When does the well e^(−r) − e^(−8r)/2 first bind in the s wave? Pointwise and averaged bounds

Take H = −∇² − g v(r) (ħ = 1, mass ½) in the continuum in three dimensions, with v(r) = e^(−r) − e^(−8r)/2. Bound states with ℓ = 0 appear at g = g₁, g₂, …. Write the radial function at zero energy as f/r, and bound g₁ by iterating from f₀ = 1 − e^(−r). Compare the start 1 − e^(−3r), and the case of v multiplied by e^(−r).

Bounds are rounded outwards (lower ones down, upper ones up), and Temple's parameter ρ is rounded down. Errors and gaps come from the printed numbers.

Let h = Gf be the bounded solution of −h″ = v f with h(0) = 0. G has a positive kernel and eigenvalues 1/gⱼ, so g₁ lies between the extremes of f/Gf for any positive f (Collatz–Wielandt). Put fₙ₊₁ = Gfₙ.

v f₀ = e^(−r) − e^(−2r) − e^(−8r)/2 + e^(−9r)/2
f₁ = 7759/10368 − e^(−r) + e^(−2r)/4 + e^(−8r)/128 − e^(−9r)/162
f₀/f₁ has its minimum 1/(7759/10368) = 10368/7759 ≈ 1.3363 at r = ∞, and has its maximum, from the slopes, 1/(71/144) = 144/71 ≈ 2.0282 at r = 0. Indeed f₀ − (10368/7759)f₁ = z(1 − z)(2609 + 17z + 17z² + 17z³ + 17z⁴ + 17z⁵ + 17z⁶ − 64z⁷)/7759 ≥ 0, with z = e^(−r). Then f₂, f₃ and f₄ are found in the same way, but not written out.

G is symmetric, so aᵢ₊ⱼ = ∫₀^∞ v fᵢ fⱼ dr depends only on i + j, and each aₖ/aₖ₊₁ is a Rayleigh quotient above g₁.
a₀ = 1 − 1 + 1/3 − 1/16 + 1/9 − 1/20 = 239/720 ≈ 0.3319444
a₁ ≈ 0.2275955, a₀/a₁ ≈ 1.458484
a₂ ≈ 0.1568344, a₁/a₂ ≈ 1.451184
a₃ ≈ 0.1081692, a₂/a₃ ≈ 1.449899
a₄ ≈ 0.07461678, a₃/a₄ ≈ 1.449663

Temple's inequality needs a number ρ ≤ g₂. Here Tr G = ∫ r v dr = 127/128 ≈ 0.99219, so g₁ ≤ a₁/a₂ ≤ 1.452 gives g₂ ≥ 1/(127/128 − 1/1.452) ≥ 3.29. With ρ = 3.29, g₁ ≥ (ρaₖ₊₁ − aₖ)/(ρaₖ₊₂ − aₖ₊₁) if the numerator is positive, and k = 0 gives about 0.416845/0.288390. The row for fₙ gives the extremes of fₙ₋₁/fₙ, and then Temple's lower and Rayleigh's upper bound from the unrounded moments up to a₂ₙ, each pair with its relative gap.

iterate | least ratio | greatest | gap/g₁ | Temple | Rayleigh | gap/g₁
f₁ | 1.33 | 2.03 | 48% | 1.4454 | 1.4512 | 0.40%
f₂ | 1.424 | 1.503 | 5.4% | 1.44947 | 1.449663 | 0.013%
f₃ | 1.4445 | 1.4581 | 0.94% | 1.4496041 | 1.4496107 | 0.00046%
f₄ | 1.44863 | 1.4512 | 0.18% | 1.44960853 | 1.449608768 | 0.000016%

A validated node count gives 1.449608699 < g₁ < 1.449608701, and g₂ ≈ 7.700. Measured from the middle of that interval, the last step divided the least ratio's error by 5.2 and Rayleigh's by 29. Knowing g₂ ≥ 7.69 would raise Temple's bound at f₂ to 1.44960805, and cut its error from 0.0096% to 0.000045%.

Starting instead from f₀ = 1 − e^(−3r):
v f₀ = e^(−r) − e^(−4r) − e^(−8r)/2 + e^(−11r)/2
f₁ = 14463/15488 − e^(−r) + e^(−4r)/16 + e^(−8r)/128 − e^(−11r)/242
f₀/f₁ has its minimum 1/(14463/15488) = 15488/14463 ≈ 1.0709 at r = ∞, and has its maximum, from the slopes, 3/(129/176) = 176/43 ≈ 4.0930 at r = 0. Indeed f₀ − (15488/14463)f₁ = z(1 − z)(15488 + 15488z + 1025z² + 57z³ + 57z⁴ + 57z⁵ + 57z⁶ − 64z⁷ − 64z⁸ − 64z⁹)/14463 ≥ 0, with z = e^(−r). Then f₂ is found in the same way, but not written out.
a₀ = 1 − 1/2 + 1/7 − 1/16 + 1/11 − 1/28 = 783/1232 ≈ 0.6355519
a₁ ≈ 0.40262740, a₀/a₁ ≈ 1.578511
a₂ ≈ 0.27363939, a₁/a₂ ≈ 1.471380
So a₁/a₂ gives g₁ ≤ 1.472, an error of 1.5% instead of 0.11%, and f₁/f₂ lies between 1.363 and 1.67, a gap of 21% instead of 5.4%.

For v multiplied by e^(−r), from f₀ = 1 − e^(−r):
v f₀ = e^(−2r) − e^(−3r) − e^(−9r)/2 + e^(−10r)/2
f₁ = 2231/16200 − e^(−2r)/4 + e^(−3r)/9 + e^(−9r)/162 − e^(−10r)/200
f₀/f₁ has an interior minimum just above 5.57 at r ≈ 0.51, and has its maximum 1/(2231/16200) = 16200/2231 ≈ 7.2613 at r = ∞. Then f₂ is found in the same way, but not written out.
a₀ = 1/2 − 2/3 + 1/4 − 1/18 + 1/10 − 1/22 = 163/1980 ≈ 0.08232323
a₁ ≈ 0.01399440, a₀/a₁ ≈ 5.882584
a₂ ≈ 0.002386472, a₁/a₂ ≈ 5.864054
a₃ ≈ 0.0004071453, a₂/a₃ ≈ 5.861475
a₄ ≈ 0.00006946622, a₃/a₄ ≈ 5.861054
Tr G = 79/324 ≈ 0.24383 and g₁ ≤ a₁/a₂ ≤ 5.865 allow ρ = 13.6. Temple's quotient at f₂ is about 0.00315070/0.000537595, so the moments give 5.86073 ≤ g₁ ≤ 5.861055, while f₁/f₂ lies between 5.798 and 5.98. These gaps are 0.0055% and 3.1% of the node count's g₁ ≈ 5.861.